Casimir bounds for spins 3/2 on a 12-site fragment of the triangular lattice

All 12 sites have spin s = 3/2. H = Σ J Sᵢ·Sⱼ over 16 bonds:
J = 1 on 1–3, 2–3, 2–4, 2–5, 3–5, 4–5, 4–6, 5–7, 6–8, 7–9, 8–9, 8–10, 9–10, 9–11, 10–11, 11–12
Bound E₀, the lowest of its 1.7×10⁷ energies, by splitting H into solvable pieces.

Bounds are rounded outwards (lower ones down, upper ones up). Gaps, the slack and its shares come from the printed numbers.

If H is a sum of pieces, E₀ is at least the sum of their lowest eigenvalues. S(A) sums the spins on the sites A, so S(A)² = Σ s(s+1) + 2Σ Sᵢ·Sⱼ. Two such spins of sizes a and b, coupled to c (written a ⊗ b → c), have S(A)·S(B) = [c(c+1) − a(a+1) − b(b+1)]/2. Images are under (1 12)(2 10)(3 11)(4 8)(5 9).

Minimizing each bond, E₀ ≥ −16×(3/2)×(3/2 + 1) = −60. That would need S₅·S(2,3,4,7) = −4×3.75 = −15, below its minimum −10.5.

A star is a site with some of its neighbours. A linear program shares the couplings among stars:
  S₃·S(1,2,5) ≥ −(3/2)×(9/2 + 1) = −8.25; likewise S₁₁·S(9,10,12)
  S₄·S(2,5,6) ≥ −(3/2)×(9/2 + 1) = −8.25; likewise S₈·S(6,9,10)
  S₅·S(2,7) ≥ −(3/2)×(3 + 1) = −6; likewise S₉·S(7,10)
So E₀ ≥ −2×8.25 − 2×8.25 − 2×6 = −45. No weights do better: ⟨Sᵢ·Sⱼ⟩ = −3.75 on 1–3, 11–12; −2.25 on 2–3, 3–5, 4–5, 8–9, 9–11, 10–11; −3 on 2–4, 2–5, 4–6, 5–7, 6–8, 7–9, 8–10, 9–10 obeys all such inequalities at this energy. But it makes S(2,4,5)² = 11.25 + 2×(−2×3 − 2.25) = −5.25, below its minimum 0.75.

Adding triangles:
  S₃·S(1,2,5) ≥ −(3/2)×(9/2 + 1) = −8.25; likewise S₁₁·S(9,10,12)
  0.5 S(2,4,5)² ≥ 0.5×(1/2)×(3/2) = 0.375; likewise S(8,9,10)²
  S₆·S(4,8) ≥ −(3/2)×(3 + 1) = −6
  S₇·S(5,9) ≥ −(3/2)×(3 + 1) = −6
Subtract the squares' s(s+1) terms, 3×3.75 = 11.25. So E₀ ≥ −2×8.25 + 2×0.375 − 6 − 6 − 11.25 = −39. Bicliques such as S(2,5)·S(3,4) gain nothing.

S(A)², S(B)² and S(A)·S(B) commute, so mixed pieces are solvable too, bonded or not:
  S₃·S(1,2,5) + (1/6) S(1,2,5)² is least at 3/2 ⊗ 9/2 → 3: (−33/4) + (1/6)×(99/4) = −33/8 [2 images]
  (1/2) S₄·S(2,5,6) + (1/12) S(2,5,6)² is least at 3/2 ⊗ 9/2 → 3: (1/2)×(−33/4) + (1/12)×(99/4) = −33/16 [2 images]
  −(1/6) S₆·S(2,4,5) + (1/4) S(2,4,5)² is least at 3/2 ⊗ 1/2 → 2: −(1/6)×(3/4) + (1/4)×(3/4) = 1/16 [2 images]
  (2/3) S₆·S(4,8) ≥ −(2/3)×(3/2)×(3 + 1) = −4
  S₇·S(5,9) ≥ −(3/2)×(3 + 1) = −6
  −(1/3) S₁·S₂ ≥ −(1/3)×(3/2)×(3/2) = −3/4; likewise S₁₀·S₁₂
  −(1/3) S₁·S₅ ≥ −(1/3)×(3/2)×(3/2) = −3/4; likewise S₉·S₁₂
Pairs in several pieces get their full J: 1/3 − 1/3 = 0 on 1–2, 1–5; 2×1/2 = 1 on 2–4, 4–5; 1/2 + 1/3 + 1/6 = 1 on 2–5; 1/6 − 1/6 = 0 on 2–6, 5–6; 2/3 + 1/2 − 1/6 = 1 on 4–6 (and pairs equivalent by symmetry). Subtract the squares' s(s+1) terms, 3×(15/4) = 45/4. So E₀ ≥ −2×33/8 − 2×33/16 + 2×1/16 − 4 − 6 − 2×3/4 − 2×3/4 − 45/4 = −73/2.

Any state's mean energy bounds E₀ from above. A collinear state with 3, 4, 7, 8, 11 down frustrates 2–5, 9–10 and gives −14×2.25 + 2×2.25 = −27. In a coupled state Sᵢ acts as gᵢS(A) (projection theorem), with g = 1 at first. Joining A to B adds the energy K times the product S(A)·S(B), where K = Σ J gᵢgⱼ over the bonds between them:
  Align S(1,2,5) to 9/2: g = 1/3, inner bonds 1×2.25 = 2.25.
  Align S(7,8) to 3: g = 1/2.
  Align S(9,10,12) to 9/2: g = 1/3, inner bonds 1×2.25 = 2.25.
  S(9,10,12) with S₁₁, 9/2 ⊗ 3/2 → 3: product (12 − 24.75 − 3.75)/2 = −8.25, K = 3×1×(1/3) = 1, energy −8.25; g scales by (24.75 − 8.25)/12 = 11/8 and −3/8.
  S(1,2,5) with S₃, 9/2 ⊗ 3/2 → 3: product (12 − 24.75 − 3.75)/2 = −8.25, K = 3×1×(1/3) = 1, energy −8.25; g scales by (24.75 − 8.25)/12 = 11/8 and −3/8.
  S(1,2,3,5) with S₆, 3 ⊗ 3/2 → 9/2: product (24.75 − 12 − 3.75)/2 = 4.5, K = 0, energy 0; g scales by (12 + 4.5)/24.75 = 2/3 and 1/3.
  S(1,2,3,5,6) with S₄, 9/2 ⊗ 3/2 → 3: product (12 − 24.75 − 3.75)/2 = −8.25, K = 2×1×(11/36) + 1×(1/3) = 17/18, energy −187/24; g scales by (24.75 − 8.25)/12 = 11/8 and −3/8.
  S(1…6) with S(9,10,11,12), 3 ⊗ 3 → 6: product (42 − 12 − 12)/2 = 9, K = 0, energy 0; g scales by 1/2 and 1/2.
  S(1…6,9,10,11,12) with S(7,8), 6 ⊗ 3 → 3: product (12 − 42 − 12)/2 = −21, K = 1×(121/576)×(1/2) + 4×1×(11/48)×(1/2) = 649/1152, energy −4543/384.
So E₀ ≤ 2×2.25 − 2×8.25 − 187/24 − 4543/384 < −31.622, with S = 3.

method | certified E₀ | relative gap to −33.407
16 bonds | ≥ −60.000 | 80%
+ 48 stars | ≥ −45.000 | 35%
+ 4 triangles | ≥ −39.000 | 17%
+ 2 bicliques | ≥ −39.000 | 17%
12 pieces as above | ≥ −36.500 | 9.3%
best mixed pieces found on pairs, ≤ 6 connected sites, stars or bicliques (0.4 s) | ≥ −36.284 | 8.6%
SDP, ⟨O†O⟩ ≥ 0 for O linear in the spins (36 moments, <0.1 s) | ≥ −45.001 | 35%
SDP, O quadratic (1167 moments, 1 s) | ≥ −33.698 | 0.87%
collinear | ≤ −27.000 | 19%
coupled | ≤ −31.622 | 5.3%
matrix-product state (80 multiplets kept, S = 3, 3 s) | ≤ −33.407 | 0

Uncertified ⟨Sᵢ·Sⱼ⟩, averaged over images, in the matrix-product state (coupled state in brackets): −2.89 (−2.75) on 1–3, −2.66 (−2.75) on 2–3, −2.68 (−2.46) on 2–4, 1.83 (2.25) on 2–5, −2.33 (−2.75) on 3–5, −2.43 (−2.46) on 4–5, −2.68 (−2.58) on 4–6, −2.87 (−2.31) on 5–7. The last split's slack, −33.407 + 36.5 = 3.093, divides among its pieces by how far their means in that state (from unrounded correlations) exceed their minima:
piece | mean | minimum | share with images
−(1/6) S₆·S(2,4,5) + 0.25 S(2,4,5)² | 0.97 | 0.0625 | 59%
(2/3) S₆·S(4,8) | −3.57 | −4 | 14%
S₇·S(5,9) | −5.73 | −6 | 9%
−(1/3) S₁·S₅ | −0.636 | −0.75 | 7%
S₃·S(1,2,5) + (1/6) S(1,2,5)² | −4.042 | −4.125 | 5%
0.5 S₄·S(2,5,6) + (1/12) S(2,5,6)² | −2.002 | −2.0625 | 4%
−(1/3) S₁·S₂ | −0.715 | −0.75 | 2%